The monomer–dimer gas on the bisected hexagonal lattice

The infinite bisected hexagonal lattice has sites A to F in each cell (r₁,r₂). The bonds are A–B, A–C, A–E, A–E(0,−1), A–E(1,−1), A–F(0,−1), B–D(−1,0), B–E, B–E(0,−1), C–D, C–E, C–E(1,−1), D–E, D–E(1,0), D–E(1,−1), D–F, E–F, E–F(−1,0) and their translates, where a bare letter means cell 0. Dimers cover bonds, no two sharing a site, with activity z = 1. Bound the pressure p = lim (ln Z)/N per site.

Bounds are rounded outwards (lower ones down, upper ones up), and the gaps between them come from the printed numbers.

By Heilmann–Lieb the matching polynomial's roots are real, with squares x ≤ 4(12 − 1) = 44. So p is the mean of g(x) = ½ ln(1 + x), whose derivatives alternate in sign. By Godsil, ⟨xᵏ⟩ counts closed walks of length 2k on the tree of self-avoiding paths.

From A or D, the paths of 1, 2, … steps number 6, 42, 198, 1068, and the closed walks of 2, 4, … steps 6, 6² + 3×3 + 3×11 = 78, 6³ + 2×6×42 + 3×3² + 3×11² + 198 = 1308, then 24132 and 467076.
From B, C or F, the paths of 1, 2, … steps number 4, 32, 160, 852, and the closed walks of 2, 4, … steps 4, 4² + 2×5 + 2×11 = 48, 4³ + 2×4×32 + 2×5² + 2×11² + 160 = 772, then 13860 and 263152.
From E, the paths of 1, 2, … steps number 12, 48, 288, 1344, and the closed walks of 2, 4, … steps 12, 12² + 6×5 + 6×3 = 192, 12³ + 2×12×48 + 6×5² + 6×3² + 288 = 3372, then 62736 and 1214808.
With twelve rings of 3 bonds per cell, the mean first departs from that on the tree of all non-reversing paths at k = 3: 1396 − 6×12/6 = 1384.

For k = 0, 1, …, the moments mₖ = ⟨xᵏ⟩ begin 1, 6, 82, 1384, 25430, 489736, 9728716, 197624272. The means of (44 − x)xᵏ begin 38, 182, 2224, 35466, 629184, 11819668.

A Gauss, Radau or Lobatto rule replaces the spectrum by a few weighted nodes with the same moments up to order K, fixing none, one or both ends of x's range as nodes. The others are the roots of a polynomial that is orthogonal under the weight which vanishes at those ends. The rule integrates a Hermite interpolant of g, whose remainder has one sign, so rules with a node at 0 give lower bounds and the others upper bounds.
K = 1: Lobatto gives (19/22) g(0) + (3/22) g(44), so p ≥ 0.259.
   Gauss gives g(6), so p ≤ 0.973.
K = 2: Radau gives (23/41) g(0) + (18/41) g(41/3), so p ≥ 0.589.
   Radau gives (722/745) g(91/19) + (23/745) g(44) ≈ 0.851 + 0.059, so p ≤ 0.910.
K = 3: Lobatto gives 0.5251 g(0) + 0.4687 g(1112/91) + 0.006208 g(44) ≈ 0 + 0.6050 + 0.0118, so p ≥ 0.616.
   Gauss, from the roots of 23x² − 446x + 790, gives 0.7392 g(1.972) + 0.2608 g(17.42) ≈ 0.403 + 0.380, so p ≤ 0.783.
K = 4: Radau, from the roots of 395x² − 9773x + 42451, gives 0.3817 g(0) + 0.4313 g(5.620) + 0.1870 g(19.12) ≈ 0 + 0.4076 + 0.2807, so p ≥ 0.688.
   Radau, from the roots of 12847x² − 235735x + 377159, gives 0.7164 g(1.771) + 0.2825 g(16.58) + 0.001089 g(44) ≈ 0.3651 + 0.4049 + 0.0021, so p ≤ 0.773.
K = 5: Lobatto, from the roots of 377159x² − 8908776x + 35367015, gives 0.3607 g(0) + 0.4347 g(5.049) + 0.2044 g(18.57) + 0.0002233 g(44) ≈ 0 + 0.391 + 0.304 + 0.0004, so p ≥ 0.695.
   Gauss, from the roots of 16203x³ − 507754x² + 3813565x − 3670514, gives 0.6054 g(1.125) + 0.2593 g(9.927) + 0.1353 g(20.28) ≈ 0.2282 + 0.3100 + 0.2069, so p ≤ 0.746.

Gaps are relative to the last row's midpoint, p ≈ 0.725.
K | p ≥ | p ≤ | gap/p
6 | 0.714 | 0.743 | 4.0%
7 | 0.716 | 0.733 | 2.3%
8 | 0.7212 | 0.7309 | 1.3%
9 | 0.7217 | 0.7273 | 0.77%
These rules and 9 exact moments took 1 s. The Mayer series begins 3 − 41/2 + 692/3 − 12715/4 ≈ −2966, with growing terms. At K = 8, knowing only x ≤ 88 gives p ≤ 0.7316, and having no ceiling p ≤ 0.7321, which multiply the gap by 1.1 and 1.1.

The covered share of the sites is ρ = ⟨zx/(1 + zx)⟩. Its derivatives in x alternate too, and the rules without the top node are Padé approximants. These are the first few.
ρ ≤ 6z/(1 + 6z) ≤ 0.8572
ρ ≥ 18z/(3 + 41z) ≥ 0.4090
ρ ≤ (138z + 790z²)/(23 + 446z + 790z²) ≤ 0.7371
ρ ≥ (2370z + 26248z²)/(395 + 9773z + 42451z²) ≥ 0.5438
ρ ≤ (97218z + 1717878z² + 3670514z³)/(16203 + 507754z + 3813565z² + 3670514z³) ≤ 0.6851
K = 9 gives 0.618 ≤ ρ ≤ 0.642. The Bethe approximation, which ignores rings, gives p ≈ 0.7267, and that is not excluded by the bounds.